Using the spin of an open shell in a 2-RDM bound: 5 electrons in 6 orbitals of Li₆⁻ as a regular octahedron with edges of 3.00 Å

Li₆⁻, as a regular octahedron (1 opposite 3, 2 opposite 4) with edges of 3.00 Å. We keep 5 electrons in 6 localized ROHF/6-31G orbitals of the doublet, and freeze the other 14. Filled in the mean field: 1 = sp(Li1) + sp(Li2) + sp(Li3) + sp(Li4) + s(Li5), 2 = sp(Li1) + sp(Li3) + s(Li4) + sp(Li6). Half filled: 3 = s(Li1) + py(Li2) − s(Li3) + py(Li4) + py(Li5) + py(Li6). Empty: 4 = py(Li1), 5 = pz(Li6), 6 = s(Li1) + s(Li3).

H = Σ h_pq E_pq + ½ Σ (pq|rs)(E_pq E_rs − δ_qr E_ps), where E_pq = a_p†a_q + b_p†b_q, and a and b annihilate up and down electrons. Our bounds are for this finite model, defined by these rounded integrals, with h_pq = h_qp, (pq|rs) = (qp|rs) = (rs|pq) and all others zero. Repulsion integrals under 6 were replaced by their mean field. All energies are in millihartree.
h11 = −729, h22 = −735, h33 = −636, h44 = −483, h55 = −455, h66 = −468, h12 = −81, h14 = 21, h15 = 30, h16 = 13, h24 = 21, h25 = −51, h26 = 13, h34 = 75, h45 = 18, h46 = −48, h56 = −35
(11|11) = 200, (11|22) = 154, (11|33) = 155, (11|44) = 145, (11|55) = 123, (11|66) = 175, (22|22) = 203, (22|33) = 156, (22|44) = 145, (22|55) = 163, (22|66) = 175, (33|33) = 162, (33|44) = 158, (33|55) = 133, (33|66) = 173, (44|44) = 238, (44|55) = 124, (44|66) = 166, (55|55) = 241, (55|66) = 149, (66|66) = 197
(12|12) = 15, (13|13) = 18, (14|14) = 7, (15|15) = 11, (16|16) = 13, (23|23) = 18, (24|24) = 7, (25|25) = 15, (26|26) = 13, (34|34) = 25, (36|36) = 30, (46|46) = 10
(11|12) = 15, (11|14) = −6, (11|15) = −21, (11|16) = −11, (11|24) = −7, (11|25) = 10, (11|34) = −22, (11|46) = −8, (22|12) = 13, (22|14) = −7, (22|24) = −6, (22|25) = 18, (22|26) = −11, (22|34) = −22, (22|46) = −8, (33|12) = 8, (33|15) = −9, (33|16) = 6, (33|25) = 12, (33|26) = 6, (33|34) = −14, (44|12) = 9, (44|13) = 20, (44|14) = −10, (44|15) = −8, (44|16) = 8, (44|23) = 21, (44|24) = −10, (44|25) = 13, (44|26) = 8, (44|34) = 13, (44|36) = 36, (44|46) = −7, (55|12) = −7, (55|14) = −6, (55|15) = 20, (55|16) = 7, (55|26) = −11, (55|34) = −17, (55|46) = −7, (66|12) = 11, (66|14) = −7, (66|15) = −12, (66|24) = −7, (66|25) = 17, (66|34) = −23, (66|46) = −8
(13|14) = −6, (13|23) = 6, (13|36) = 15, (14|34) = 6, (14|46) = 6, (23|24) = −6, (23|36) = 15, (24|34) = 6, (24|46) = 6, (25|34) = −6, (34|36) = 10, (34|46) = 9, (36|46) = −7

How cheaply can we narrow the window on the energy E of the lowest doublet, and how much comes from its spin alone? The variational 2-RDM (two-electron reduced density matrix) lower bound, or bootstrap, is a semidefinite program. Its unknowns are the one- and two-body moments (expectation values), and it minimizes ⟨H⟩ under conditions that the true state meets. The moments that it finds, the minimizer, need not be those of any state. They can be taken real, and averaged over spin rotations. For an open shell, averaging over rotations makes the program smaller but the bound weaker. We start with the sum rules ⟨N⟩ = 5, ⟨E_pq N⟩ = 5⟨E_pq⟩ and ⟨S²⟩ = ¾, and with ⟨O†O⟩ ≥ 0 for every O that removes two electrons (the P condition), adds two (Q) or moves one (G). Our plan from the start is to take the state with Sz = S in place of the average over rotations. In the first step we compare that with some cheap conditions, and then we set a target for the gap. At each later step we try further conditions, going on to larger ones, up to a limit, if none gains much. We shortlist them by their results, and from that list keep the cheapest that meets the target, or else the cheapest that gains at least nine tenths as much as the best.

For orbital 1, say, α1 = a1†a1, β1 = b1†b1, α1′ = 1 − α1, n1 = E11, m1 = 2 − n1, q1 = n1 − 1, S1 is its spin, and s1 and d1 project on single and double occupation. A configuration lists the number of electrons in each orbital. The upper bound comes from a truncated configuration-interaction (CI) trial state, here CISD (up to two electrons moved from 221000), at −1993.327. Its main configurations, with their weights rounded down, are 221000 98.6%, 211001 0.27%, 121001 0.27%, 201020 0.12%, 210110 0.08%, 022100 0.08%. We build several such states with the help of full CI, which is affordable here, and pick one with a small error. Full CI also guides the search, by showing how much is left to gain. Numbers are computed in floating point unless they are called proved. Proved bounds are rounded outwards. Unproved energies and gains can be off by 1 in their last digit, as we round them so that they add up. Working uses the printed numbers, an expectation value given without working uses the unrounded moments, and a 0 may be a small number rounded.

Step 1. P, Q and G give −1995.128, which leaves a gap of 1.801. We show a few of the moments, rounded, in units of 10⁻⁴. We mostly pick ones that differ a lot from the trial state's, or that a test below depends on.
moment | meaning | trial state | minimizer
d6 | orbital 6 doubly occupied | 11 | 48
q3 | excess electrons in orbital 3 | 2 | 497
s3 | orbital 3 singly occupied | 9961 | 9465
S1·S2 | spin correlation of orbital 1 and orbital 2 | −4 | 21
S2·S3 | spin correlation of orbital 2 and orbital 3 | −15 | −2
S3·S6 | spin correlation of orbital 3 and orbital 6 | −27 | −48
E21 | an electron from orbital 1 to orbital 2 | 2 | 277
Against the trial state, the minimizer changes the terms of H that move no electrons by +5.96. Among the others, it saves most on moving an electron from orbital 1 to orbital 2 (−2.26).

In this step we search separately for inequalities that involve the total spin, and reserve up to two numbered tests for them, even if other kinds of test promise more. To find the other numbered tests, we scan thousands of simple inequalities and equations at the minimizer, and pick a few that it breaks, favouring short ones with a large estimated gain.

(1) While orbital 6 holds one electron, the other orbitals have spin 0 or 1, to make ½ in all. Then S6·S = ½(S² + S6² − (S − S6)²) is ¾ or −¼. So S6·S ≥ −¼ s6.
⟨S6·S⟩ = ⟨¾ s6 + S1·S6 + S2·S6 + S3·S6 + S4·S6 + S5·S6⟩ = ¾(18) + 13 + 11 + (−48) + (−12) + (−1) = −23.5
⟨¼ s6 + S6·S⟩ = ¼(18) + (−23.5) = −19, which is impossible. The trial state gives 44. Mixing in 19/63 ≈ 30% of the trial state would repair it, so alone it can close at most that much of the gap.

(2) Let T = S2 + S5, the spin of orbital 2 and pz(Li6), and R = S − T. They must couple to spin ½, so T·S = ½(S² + T² − R²) is 0 if T² = 0, and otherwise has these ranges: T² = ¾, −¼ to ¾; T² = 2, −½ to 1. So T² − T·S ≥ 0.
⟨T·R⟩ = ⟨S1·S2 + S2·S3 + S2·S4 + S2·S6 + S1·S5 + S3·S5 + S4·S5 + S5·S6⟩ = 21 + (−2) + (−6) + 11 + 1 + 8 + 2 + (−1) = 34
With T·S = T² + T·R, ⟨T² − T·S⟩ = ⟨−T·R⟩ = −34, which is impossible. The trial state gives 13.5. So alone it can close at most 34/47.5 ≈ 72% of the gap.

(3) An odd number of electrons in orbital 3 leaves a net spin. With Y = q3 and T = S3 + 2 S6, Y + 2Tz is odd, so its square is at least 1, and averaging over rotations gives 3Y² + 4T² ≥ 3.
⟨Y²⟩ = ⟨1 − s3⟩ = 10000 − 9465 = 535
⟨T²⟩ = ⟨¾ s3 + 3 s6 + 4 S3·S6⟩ = ¾(9465) + 3(18) + 4(−48) ≈ 6961
⟨3Y² + 4T² − 3⟩ = 3(535) + 4(6961) − 30000 = −551, which is impossible. The trial state gives 288. So alone it can close at most 551/839 ≈ 66% of the gap.

Erdahl's T1 condition is ⟨O†O + OO†⟩ ≥ 0 for any sum O of products of three annihilators. The three-body terms cancel. T2 is like T1, but for products of a creator followed by two annihilators. T2′ extends T2 by letting each of its two squares add its own single annihilators, on any of the same orbitals, to O. Braces limit O to some orbitals. Three sets in braces give the orbitals for each of O's three factors. We can ask that a few orbitals have a positive reduced density matrix, with only the electron numbers and spins that the other orbitals can complete. Its higher moments are new unknowns, shared with any other condition on those orbitals.
A condition's cost is its number of Lagrange multipliers: one for an equation or inequality, and r(r + 1)/2 for each spin block with r rows, which makes 2034 for P, Q and G. Its least eigenvalue is that of its matrix at the current minimizer, in the moments' units, with a row for each distinct product of operators. Its gain is the rise in the bound when we add it and solve again. A density matrix has a row for each allowed state. Higher moments are chosen to make the least eigenvalue as large as possible, even where kept conditions share them.
Instead of averaging over rotations, we can take the member |ψ⟩ of the multiplet with Sz = S. Its up and down moments are then separate unknowns, the sum rules say that N↑ − 3, N↓ − 2 and S₊ = Σ a_p†b_p annihilate it, and each block has one change in Sz instead of one spin.
To search for good orbitals for a type of condition, we estimate the gains of many choices, solve with up to three of the most promising, and list the best. Other candidates may just take the orbitals of a numbered test. In all we solve with 17 conditions, and list 10.
condition | cost | least eigenvalue | gain
(1) alone | 1 | – | 0.027
(2) alone | 1 | – | 0.035
(3) alone | 1 | – | 0.126
(2) for every choice of orbitals | 15 | – | 0.040
(3) for every choice of orbitals | 30 | – | 0.126
density matrix of {3,4,6} | 104 | −3.0 | 0.366
T2′ on {1,2,6}†{3}{1,2,6} | 396 | −44 | 0.472
T1 on {1,2,3,4,6} | 875 | −46 | 0.624
T2 on {1,2,3,4,6}†{3}{1,2,4,6} | 1030 | −51 | 0.716
P, Q and G for Sz = S | 5772 | – | 1.298
Taking Sz = S gains most in this table, but we put a low cap on the others' cost. Adding all of T1 instead would gain 0.931 at a cost of 2695. As planned, we take Sz = S from now on, and the gap falls to 0.503. We set a target of 0.07.

Step 2.
moment | meaning | trial state | minimizer
q3 | excess electrons in orbital 3 | 2 | 123
m2n5 | holes in orbital 2 times electrons in pz(Li6) | 63 | 109
α1 − β1 | spin density of orbital 1 | 21 | 90
α3 − β3 | spin density of orbital 3 | 9882 | 9747
E21 | an electron from orbital 1 to orbital 2 | 2 | 83

(4) This tests the amplitude for moving a pair from orbital 1 to orbital 2 with the T1 operators u = a2b2a5, v = a1b1a5 and w = b1a5a6, writing (u,v) for ⟨u†v + vu†⟩.
(u,u) = ⟨α2β2α5 + α2′β2′α5′⟩ = ⟨α5 + α2′β2′ − α2′α5 − β2′α5⟩ = 36 + 39 − 32 − 29 = 14
(v,v) = ⟨α1β1α5 + α1′β1′α5′⟩ = ⟨α5 + α1′β1′ − α1′α5 − β1′α5⟩ = 36 + 33 − 15 − 12 = 42
(w,w) = ⟨β1α5α6 + β1′α5′α6′⟩ = ⟨β1′ − β1′α5 − β1′α6 + α5α6⟩ = 133 − 12 − 37 + 10 = 94
(u,v) = ⟨a2†b2†b1a1⟩ = 29
(u,w) = ⟨a6†b1†b2a2⟩ = −14
(v,w) = ⟨−a6†a1β1′ + a6†a1α5⟩ = −(−3) + (−1) = 2
For O = 6u − 4v + w, (O,O) = 36(14) + 16(42) + 94 − 48(29) + 12(−14) − 8(2) = −306, which is impossible. The trial state gives 177. So alone it can close at most 306/483 ≈ 63% of the gap.

(5) In a doublet, the spins of orbitals 1 and 2 are correlated equally along every axis, since S1·S2 − 3 S1z S2z has spin 2, which can't couple ½ to ½.
⟨S1·S2 − 3 S1z S2z⟩ = ⟨−½ α1′α2′ + ½ β1′α2′ + ½ α1′β2′ − a1†b2†b1a2 − ½ β1′β2′⟩ = −½(6) + ½(12) + ½(11) − 1 − ½(23) = −4, which is impossible.

(6) X = α1′ + α2′ − α5 takes integer values, so X(X − 1) ≥ 0.
⟨½X(X − 1)⟩ = ⟨α5 + α1′α2′ − α1′α5 − α2′α5⟩ = 36 + 6 − 15 − 32 = −5, which is impossible. The trial state gives 0.7.

Spin-resolved P, Q and G count only the part of O|ψ⟩ whose spin equals its Sz = M ≥ 0. With O′ = [S₊, O] and O″ = [S₊, O′], its squared norm is ⟨O†O⟩ − ⟨O′†O′⟩/(2M + 2) + ⟨O″†O″⟩/(2(2M + 2)(2M + 3)). The quadrupole sum rules say that all two-body operators of spin 2 have zero expectation in a doublet.
We solve with 17 conditions, and list 12. From a long list like this one we also drop some at random, but never the best of all.
condition | cost | least eigenvalue | gain
(4) alone | 1 | – | 0.010
(6) alone | 1 | – | 0.005
quadrupole sum rules | 120 | – | 0.080
T1 on {5}{1,2}{1,2,6} | 144 | −8.5 | 0.032
density matrix of {1,2,5} | 218 | – | 0.106
density matrices of all pairs | 390 | – | 0.002
spin-resolved P | 786 | −21 | 0.073
spin-resolved Q | 786 | −13 | 0.032
T2 on {1,2,6}†{3}{1,2,6} | 846 | −8.6 | 0.040
T2′ on {1,2,3,4,5,6}†{3}{6} | 972 | −5.7 | 0.019
T1 on {1,2}{1,2,5}{2,4,5,6} | 1048 | −10 | 0.057
spin-resolved G | 3294 | −25 | 0.197
We keep spin-resolved G, and the gap falls to 0.306.

Step 3. The unit is now 10⁻⁵.
moment | meaning | trial state | minimizer
q3 | excess electrons in orbital 3 | 19 | 1215
m2n5 | holes in orbital 2 times electrons in pz(Li6) | 625 | 967
α1 − β1 | spin density of orbital 1 | 206 | 864
α3 − β3 | spin density of orbital 3 | 98824 | 97426
E21 | an electron from orbital 1 to orbital 2 | 18 | 734

(7) This tests the amplitude for moving a pair from orbital 1 to orbital 2 with the T1 operators u = a2b2a5, v = a1b1a5, w = a2a3b4 and x = b2a5a6.
(u,u) = ⟨α2β2α5 + α2′β2′α5′⟩ = ⟨α5 + α2′β2′ − α2′α5 − β2′α5⟩ = 172
(v,v) = ⟨α1β1α5 + α1′β1′α5′⟩ = ⟨α5 + α1′β1′ − α1′α5 − β1′α5⟩ = 419
(w,w) = ⟨α2α3β4 + α2′α3′β4′⟩ = ⟨α2′ − α2′α3 − α2′β4 + α3β4⟩ = 181
(x,x) = ⟨β2α5α6 + β2′α5′α6′⟩ = ⟨β2′ − β2′α5 − β2′α6 + α5α6⟩ = 848
(u,v) = ⟨a2†b2†b1a1⟩ = 283
(u,w) = ⟨−a3†b4†b2a5⟩ = −46
(u,x) = ⟨−a6†a2β2′ + a6†a2α5⟩ = 55
(v,w) = 0
(v,x) = ⟨a6†b2†b1a1⟩ = −152
(w,x) = 0
For O = 7u − 5v + 2w − x, (O,O) = 49(172) + 25(419) + 4(181) + 848 − 70(283) + 28(−46) − 14(55) − 20(0) + 10(−152) − 4(0) = −2913, which is impossible. The trial state gives 1986. So alone it can close at most 2913/4899 ≈ 59% of the gap.

(8) In a doublet, the spins of orbitals 2 and 3 are correlated equally along every axis, since S2·S3 − 3 S2z S3z has spin 2, which can't couple ½ to ½.
⟨S2·S3 − 3 S2z S3z⟩ = ⟨½ α2′α3 − ½ β2′α3 − ½ α2′β3 − a2†b3†b2a3 + ½ β2′β3⟩ = ½(355) − ½(1000) − ½(139) − 110 + ½(956) = −24, which is impossible.

We solve with 12 conditions, and list 9.
condition | cost | least eigenvalue | gain
(7) alone | 1 | – | 0.008
(7) with any coefficients | 10 | −39 | 0.008
quadrupole sum rules | 120 | – | 0.038
T2 on {1,2}†{5}{1,2} | 176 | −13 | 0.001
density matrix of {1,2,5} | 218 | – | 0.061
T1 on {1,2}{1,2}{2,4,5,6} | 318 | −34 | 0.010
T2′ on {1,3,5}†{5}{2,3} | 744 | −11 | 0.001
spin-resolved P | 786 | −20 | 0.008
spin-resolved Q | 786 | −11 | 0.003
The last addition has cut the gain of spin-resolved P from 0.073 to 0.008. We keep the density matrix of {1,2,5}, and the gap falls to 0.245.

Step 4.
moment | meaning | trial state | minimizer
q3 | excess electrons in orbital 3 | 19 | 888
m2n5 | holes in orbital 2 times electrons in pz(Li6) | 625 | 858
α1 − β1 | spin density of orbital 1 | 206 | 701
α3 − β3 | spin density of orbital 3 | 98824 | 97762
E21 | an electron from orbital 1 to orbital 2 | 18 | 586
Against the trial state, the minimizer changes the terms of H that move no electrons by +1.411. Among the others, it saves most on moving an electron from orbital 1 to orbital 2 (−0.504).

(9) In a doublet, the spins of py(Li1) and pz(Li6) are correlated equally along every axis, since S4·S5 − 3 S4z S5z has spin 2, which can't couple ½ to ½.
⟨S4·S5 − 3 S4z S5z⟩ = ⟨−½ α4α5 + ½ β4α5 + ½ α4β5 − a4†b5†b4a5 − ½ β4β5⟩ = −½(115) + ½(27) + ½(65) − 0 − ½(11) = −17, which is impossible.

(10) This tests the amplitude for moving an electron from pz(Li6) to orbital 6 with the T1 operators u = a1a2a5, v = a1a2a6, w = a1a5a6 and x = a2a5a6.
(u,u) = ⟨α1α2α5 + α1′α2′α5′⟩ = ⟨α5 + α1′α2′ − α1′α5 − α2′α5⟩ = 0
(v,v) = ⟨α1α2α6 + α1′α2′α6′⟩ = ⟨α6 + α1′α2′ − α1′α6 − α2′α6⟩ = 362
(w,w) = ⟨α1α5α6 + α1′α5′α6′⟩ = ⟨α1′ − α1′α5 − α1′α6 + α5α6⟩ = 190
(x,x) = ⟨α2α5α6 + α2′α5′α6′⟩ = ⟨α2′ − α2′α5 − α2′α6 + α5α6⟩ = 156
(u,v) = ⟨a6†a5 − a6†a5α1′ − a6†a5α2′⟩ = 49
(u,w) = ⟨a6†a2α1′ − a6†a2α5⟩ = −19
(u,x) = ⟨−a6†a1α2′ + a6†a1α5⟩ = −11
(v,w) = ⟨−a5†a2α1′ + a5†a2α6⟩ = −8
(v,x) = ⟨a5†a1α2′ − a5†a1α6⟩ = −6
(w,x) = ⟨−a2†a1 + a2†a1α5 + a2†a1α6⟩ = −113
For O = 7u − v + w + x, (O,O) = 49(0) + 362 + 190 + 156 − 14(49) + 14(−19) + 14(−11) − 2(−8) − 2(−6) + 2(−113) = −596, which is impossible. The trial state gives 178.

We solve with 24 conditions, and list 12.
condition | cost | least eigenvalue | gain
(10) with any coefficients | 10 | −12 | 0.004
quadrupole sum rules | 120 | – | 0.034
T1 on {1,2}{2,5}{5,6} | 292 | −12 | 0.004
spin-resolved P | 786 | −20 | 0.007
spin-resolved Q | 786 | −9.3 | 0.002
T2′ on {3,4,6} | 1896 | −3.1 | 0.000
T1 on {1,2}{1,2,3}{2,3,4,5,6} | 1916 | −26 | 0.014
T1 on {1,2,3,4,6} | 2660 | −60 | 0.033
T2 on {1,2,3,4,5,6}†{3,4,6}{3,4,6} | 5598 | −22 | 0.007
all of T1 | 8610 | −101 | 0.126
T2′ on {2,3,4,5,6}†{2,3,4,5}{2,3,4,5} | 15450 | −40 | 0.012
T2 on {2,3,4,6}†{1,2,3}{1,2,3,4,6} | 15852 | −49 | 0.022
We keep all of T1, and the gap falls to 0.119.

Step 5.
moment | meaning | trial state | minimizer
q3 | excess electrons in orbital 3 | 19 | 303
s3 | orbital 3 singly occupied | 99611 | 99268
α1 − β1 | spin density of orbital 1 | 206 | 370
α3 − β3 | spin density of orbital 3 | 98824 | 98448
E21 | an electron from orbital 1 to orbital 2 | 18 | 215

(11) In a doublet, the spins of orbitals 3 and 6 are correlated equally along every axis, since 3 S3z S6z − S3·S6 has spin 2, which can't couple ½ to ½.
⟨3 S3z S6z − S3·S6⟩ = ⟨½ α3α6 − ½ β3α6 − ½ α3β6 + a3†b6†b3a6 + ½ β3β6⟩ = ½(229) − ½(405) − ½(217) + 186 + ½(10) = −5.5, which is impossible.

We solve with 9 conditions, and list 8.
condition | cost | least eigenvalue | gain
quadrupole sum rules | 120 | – | 0.010
density matrix of {1,2,3} | 218 | – | 0.000
density matrices of all pairs | 390 | – | 0.000
spin-resolved P | 786 | −11 | 0.002
spin-resolved Q | 786 | −0.64 | 0.000
density matrices of {1,2,3}, {1,2,4}, {1,2,6} and {1,3,4} | 872 | – | 0.001
T2 on {3,4,5,6}†{3,4,5}{2,4,5,6} | 14904 | −8.5 | 0.001
T2 on {3,4,5,6}†{1,2,4,5,6}{2,3,4,5,6} | 42272 | −19 | 0.023
We keep T2 on {3,4,5,6}†{1,2,4,5,6}{2,3,4,5,6}, and the gap falls to 0.096.

Step 6.
moment | meaning | trial state | minimizer
q3 | excess electrons in orbital 3 | 19 | 203
s3 | orbital 3 singly occupied | 99611 | 99384
α1 − β1 | spin density of orbital 1 | 206 | 315
α3 − β3 | spin density of orbital 3 | 98824 | 98563
E21 | an electron from orbital 1 to orbital 2 | 18 | 160

(12) In a doublet, the spins of orbital 3 and py(Li1) are correlated equally along every axis, since S3·S4 − 3 S3z S4z has spin 2, which can't couple ½ to ½.
⟨S3·S4 − 3 S3z S4z⟩ = ⟨−½ α3α4 + ½ β3α4 + ½ α3β4 − a3†b4†b3a4 − ½ β3β4⟩ = −½(317) + ½(245) + ½(102) − 11 − ½(13) = −2.5, which is impossible.

We solve with 7 conditions, and list 6.
condition | cost | least eigenvalue | gain
quadrupole sum rules | 120 | – | 0.007
density matrix of {1,2,3} | 218 | – | 0.000
density matrices of all pairs | 390 | – | 0.000
spin-resolved Q | 786 | −1.3 | 0.000
spin-resolved P | 786 | −11 | 0.001
T2 on {1,2,3,4,6} | 33350 | −10 | 0.003
We keep the quadrupole sum rules, and the gap falls to 0.089.

We stop here, at our limit of six steps.

The bound falls short of the target. All three spin-resolved conditions and the quadrupole sum rules, in place of our additions, would leave 0.254. Leaving out each addition in turn would lose 0.008, 0.005, 0.040, 0.020 and 0.007. For comparison, P, Q and G for Sz = S would leave 0.178 with all of T1 at a cost of 8610, or 0.040 with all of T2′ at a cost of 109632.

For the conditions that we kept, the Lagrange multipliers write H as a constant plus terms with nonnegative expectation values (a sum-of-squares certificate, too long to print). Rounding them and the trial state, checking in exact arithmetic and rounding the result outwards proves −1993.416 ≤ E ≤ −1993.326.
Evaluating the certificate in the trial state shows where the remaining gap is, rounded so as to add up: 0.012 in P, 0.010 in Q, 0.002 in G, 0.021 in spin-resolved G, 0.005 in the density matrix of {1,2,5}, 0.025 in all of T1 and 0.014 in T2 on {3,4,5,6}†{1,2,4,5,6}{2,3,4,5,6}. The other condition has under 0.001. Full CI gives −1993.363, so 0.036 of the gap is the trial state's own error.